Ising three-leg ladder, with J₁, J₂, J₃, J₄, J₅, J₆ and h

Each cell of an infinite three-leg ladder has spins a, b and c, each ±1. A prime marks a spin of the previous cell. The energy is the sum over cells of w = J₁(ab + bc) + J₂(aa′ + cc′) + J₃bb′ + J₄(ab′ + bc′) + J₅ac + J₆(ac′ + ca′) − h(a + b + c). Bound the least energy per cell, E₀, over all sequences, for (J₁, J₂, J₃, J₄, J₅, J₆, h) = (3, 1, −1, 3, 2, 1, 1), (−1, 1, 2, −1, 1, 1, 3) and (−2, 1, −2, 1, −2, 2, 1).

A sequence is a walk v → v′ on 8 states, the last cell, and w(x) is the cost of appending x. For any function u, u(v′) − u(v) telescopes, so E₀ ≥ min [w + u(v′) − u(v)] over all steps. Any cycle's mean cost is an upper bound, and the best u reaches the minimum mean cycle.

For (3, 1, −1, 3, 2, 1, 1), no step is cheaper than appending +−+ to −−+, so E₀ ≥ −6 − 1 − 6 + 2 − 1 = −12. Howard's policy iteration chooses one step p from each state, at first the cheapest. It keeps the best cycle, reroutes the states that miss it, and solves u(v) = w − (cycle mean) + u(v′) along p. The next round takes the steps of least w + u(v′). The table gives each round's p, after rerouting, and its u.

v | w(+++) | w(++−) | w(+−+) | w(+−−) | w(−++) | w(−+−) | w(−−+) | w(−−−) | p₁ | u₁ | p₂ | u₂
+++ | 14 | 2 | 0 | 0 | −4 | −8 | −6 | 2 | −+− | −4 | −+− | 2
++− | 4 | −4 | 2 | 6 | −10 | −10 | 0 | 12 | −++ | −4 | −+− | 0
+−+ | 10 | −2 | −8 | −8 | 4 | 0 | −2 | 6 | +−+ | 0 | +−− | 2
+−− | 0 | −8 | −6 | −2 | −2 | −2 | 4 | 16 | ++− | −4 | ++− | 1
−++ | 10 | 2 | −4 | 0 | −4 | −4 | −6 | 6 | −−+ | −2 | −−+ | 2
−+− | 0 | −4 | −2 | 6 | −10 | −6 | 0 | 16 | −++ | −4 | −++ | 1
−−+ | 6 | −2 | −12 | −8 | 4 | 4 | −2 | 10 | +−+ | −4 | +−+ | −1
−−− | −4 | −8 | −10 | −2 | −2 | 2 | 4 | 20 | +−+ | −2 | ++− | 1

Gaps are relative to the full range of the energy per cell, from the minimum to the maximum mean cycle, 29.
Round 1: repeating (+−+) gives E₀ ≤ −8. The worst step, +−+ → +−−, gives E₀ ≥ −8 − 4 = −12, a gap of 14%.
Round 2: repeating (−+− −++ −−+ +−+ +−− ++−) gives E₀ ≤ −9. Take u = u₂. Then no excess Δ = w + u(v′) − u(v) + 9 is negative:

v | u | Δ(+++) | Δ(++−) | Δ(+−+) | Δ(+−−) | Δ(−++) | Δ(−+−) | Δ(−−+) | Δ(−−−)
+++ | 2 | 23 | 9 | 9 | 8 | 5 | 0 | 0 | 10
++− | 0 | 15 | 5 | 13 | 16 | 1 | 0 | 8 | 22
+−+ | 2 | 19 | 5 | 1 | 0 | 13 | 8 | 4 | 14
+−− | 1 | 10 | 0 | 4 | 7 | 8 | 7 | 11 | 25
−++ | 2 | 19 | 9 | 5 | 8 | 5 | 4 | 0 | 14
−+− | 1 | 10 | 4 | 8 | 15 | 0 | 3 | 7 | 25
−−+ | −1 | 18 | 8 | 0 | 3 | 16 | 15 | 7 | 21
−−− | 1 | 6 | 0 | 0 | 7 | 8 | 11 | 11 | 29

Δ vanishes along +−− → ++− → −+− → −++ → −−+ → +−+ → +−−, which repeats (++− −+− −++ −−+ +−+ +−−), so E₀ = (2J₂ + J₃ − 2J₁ − 6J₄ − J₅ − 2J₆)/3 = −9. No other cycle ties. A cheapest fault, …(++− −+− −++ −−+ +−+ +−−) ++− −++ −−+ +−+ +−− (++− −+− −++ −−+ +−+ +−−)…, pays 1 on ++− → −++. Now vary J₃ alone. As E₀ is concave, certificates at the crossings and limits (not shown) prove the whole table.

a ground state | E₀ | range
(+−+) | J₃ − 7 | J₃ ≤ −5/2
(++− −+− −++ −−+ +−+ +−−) | (J₃ − 26)/3 | −5/2 ≤ J₃ ≤ 1/2
(++− −++ −−+ +−+ +−−) | (J₃ − 43)/5 | 1/2 ≤ J₃ ≤ 3
(++− −++ −−+ +−−) | −8 | 3 ≤ J₃ ≤ 5
(++− −++ +−−) | (−19 − J₃)/3 | 5 ≤ J₃ ≤ 13/2
(+++ −−−) | −2 − J₃ | J₃ ≥ 13/2

For (−1, 1, 2, −1, 1, 1, 3), no step is cheaper than appending +++ to −−−, so E₀ ≥ −2 − 2 − 2 + 2 + 1 − 2 − 9 = −14.

v | w(+++) | w(++−) | w(+−+) | w(+−−) | w(−++) | w(−+−) | w(−−+) | w(−−−) | p₁ | u₁ | p₂ | u₂ | p₃ | u₃ | p₄ | u₄
+++ | −6 | −4 | 2 | 0 | −2 | 4 | 2 | 4 | +++ | 0 | +++ | 0 | +++ | 0 | ++− | 0
++− | −8 | −2 | −4 | −2 | 0 | 10 | 0 | 6 | +++ | −2 | +++ | −2 | +−+ | −4 | +−+ | −5/2
+−+ | −8 | −6 | 8 | 6 | −8 | −2 | 4 | 6 | +++ | −2 | −++ | −6 | −++ | −6 | −++ | −5
+−− | −10 | −4 | 2 | 4 | −6 | 4 | 2 | 8 | +++ | −4 | +++ | −4 | +++ | −4 | +++ | −7/2
−++ | −10 | −4 | −2 | 0 | −2 | 8 | 2 | 8 | +++ | −4 | +++ | −4 | +++ | −4 | +++ | −7/2
−+− | −12 | −2 | −8 | −2 | 0 | 14 | 0 | 10 | +++ | −6 | +++ | −6 | +−+ | −8 | +−+ | −13/2
−−+ | −12 | −6 | 4 | 6 | −8 | 2 | 4 | 10 | +++ | −6 | +++ | −6 | +++ | −6 | +++ | −11/2
−−− | −14 | −4 | −2 | 4 | −6 | 8 | 2 | 12 | +++ | −8 | +++ | −8 | +++ | −8 | +++ | −15/2

Gaps are relative to the full range, 41/2.
Round 1: repeating (+++) gives E₀ ≤ −6. The worst step, +−+ → −++, gives E₀ ≥ −8 − 4 + 2 = −10, a gap of 20%.
Round 2: repeating (+++) gives E₀ ≤ −6. A worst step, ++− → +−+, gives E₀ ≥ −4 − 6 + 2 = −8, a gap of 9.8%.
Round 3: repeating (+++) gives E₀ ≤ −6. The worst step, +++ → ++−, gives E₀ ≥ −4 − 4 = −8, a gap of 9.8%.
Round 4: repeating (++− +−+ −++ +++) gives E₀ ≤ −13/2. Take u = u₄. Then no excess Δ = w + u(v′) − u(v) + 13/2 is negative:

v | u | Δ(+++) | Δ(++−) | Δ(+−+) | Δ(+−−) | Δ(−++) | Δ(−+−) | Δ(−−+) | Δ(−−−)
+++ | 0 | 1/2 | 0 | 7/2 | 3 | 1 | 4 | 3 | 3
++− | −5/2 | 1 | 9/2 | 0 | 7/2 | 11/2 | 25/2 | 7/2 | 15/2
+−+ | −5 | 7/2 | 3 | 29/2 | 14 | 0 | 3 | 10 | 10
+−− | −7/2 | 0 | 7/2 | 7 | 21/2 | 1/2 | 15/2 | 13/2 | 21/2
−++ | −7/2 | 0 | 7/2 | 3 | 13/2 | 9/2 | 23/2 | 13/2 | 21/2
−+− | −13/2 | 1 | 17/2 | 0 | 15/2 | 19/2 | 41/2 | 15/2 | 31/2
−−+ | −11/2 | 0 | 7/2 | 11 | 29/2 | 1/2 | 15/2 | 21/2 | 29/2
−−− | −15/2 | 0 | 15/2 | 7 | 29/2 | 9/2 | 31/2 | 21/2 | 37/2

Δ vanishes along −++ → +++ → ++− → +−+ → −++, which repeats (+++ ++− +−+ −++), so E₀ = (4J₄ − 3h)/2 = −13/2. No other cycle ties. A cheapest fault, …(+++ ++− +−+ −++) +++ +++ ++− +−+ −++ (+++ ++− +−+ −++)…, pays 1/2 on +++ → +++. Now vary h ≥ 0 alone.

a ground state | E₀ | range
(+++ −−−) | −5 | 0 ≤ h ≤ 2
(+++ ++− +−+ −++) | (−4 − 3h)/2 | 2 ≤ h ≤ 10/3
(+++) | 3 − 3h | h ≥ 10/3

For (−2, 1, −2, 1, −2, 2, 1), no step is cheaper than appending +++ to −+−, so E₀ ≥ −4 − 2 − 2 − 2 − 4 − 3 = −17.

v | w(+++) | w(++−) | w(+−+) | w(+−−) | w(−++) | w(−+−) | w(−−+) | w(−−−) | p₁ | u₁ | p₂ | u₂
+++ | −3 | 1 | 9 | 5 | −1 | −5 | 3 | −9 | −−− | 0 | −−− | 0
++− | −11 | −3 | 5 | 5 | −1 | −1 | 7 | −1 | +++ | 1 | +++ | 1
+−+ | −1 | 3 | 3 | −1 | 5 | 1 | 1 | −11 | −−− | −2 | −−− | −2
+−− | −9 | −1 | −1 | −1 | 5 | 5 | 5 | −3 | +++ | 3 | +++ | 3
−++ | −9 | 3 | 3 | 7 | −3 | 1 | 1 | −3 | +++ | 3 | +++ | 3
−+− | −17 | −1 | −1 | 7 | −3 | 5 | 5 | 5 | +++ | −5 | +++ | −5
−−+ | −7 | 5 | −3 | 1 | 3 | 7 | −1 | −5 | +++ | 5 | −−− | 4
−−− | −15 | 1 | −7 | 1 | 3 | 11 | 3 | 3 | +++ | −3 | +++ | −3

Gaps are relative to the full range, 20.
Round 1: repeating (−−− +++) gives E₀ ≤ −12. The worst step, −−+ → −−−, gives E₀ ≥ −5 − 3 − 5 = −13, a gap of 5.0%.
Round 2: repeating (−−− +++) gives E₀ ≤ −12. Take u = u₂. Then no excess Δ = w + u(v′) − u(v) + 12 is negative:

v | u | Δ(+++) | Δ(++−) | Δ(+−+) | Δ(+−−) | Δ(−++) | Δ(−+−) | Δ(−−+) | Δ(−−−)
+++ | 0 | 9 | 14 | 19 | 20 | 14 | 2 | 19 | 0
++− | 1 | 0 | 9 | 14 | 19 | 13 | 5 | 22 | 7
+−+ | −2 | 13 | 18 | 15 | 16 | 22 | 10 | 19 | 0
+−− | 3 | 0 | 9 | 6 | 11 | 17 | 9 | 18 | 3
−++ | 3 | 0 | 13 | 10 | 19 | 9 | 5 | 14 | 3
−+− | −5 | 0 | 17 | 14 | 27 | 17 | 17 | 26 | 19
−−+ | 4 | 1 | 14 | 3 | 12 | 14 | 10 | 11 | 0
−−− | −3 | 0 | 17 | 6 | 19 | 21 | 21 | 22 | 15

Δ vanishes along −−− → +++ → −−−, which repeats (+++ −−−), so E₀ = 2J₁ − 2J₂ − J₃ − 2J₄ + J₅ − 2J₆ = −12. No other cycle ties. A cheapest fault, …(+++ −−−) +++ −+− +++ −−− (+++ −−−)…, pays 2 on +++ → −+−. Now vary h ≥ 0 alone.

a ground state | E₀ | range
(+++ −−−) | −12 | 0 ≤ h ≤ 2
(+++ −+−) | −10 − h | 2 ≤ h ≤ 5
(+++) | −3h | h ≥ 5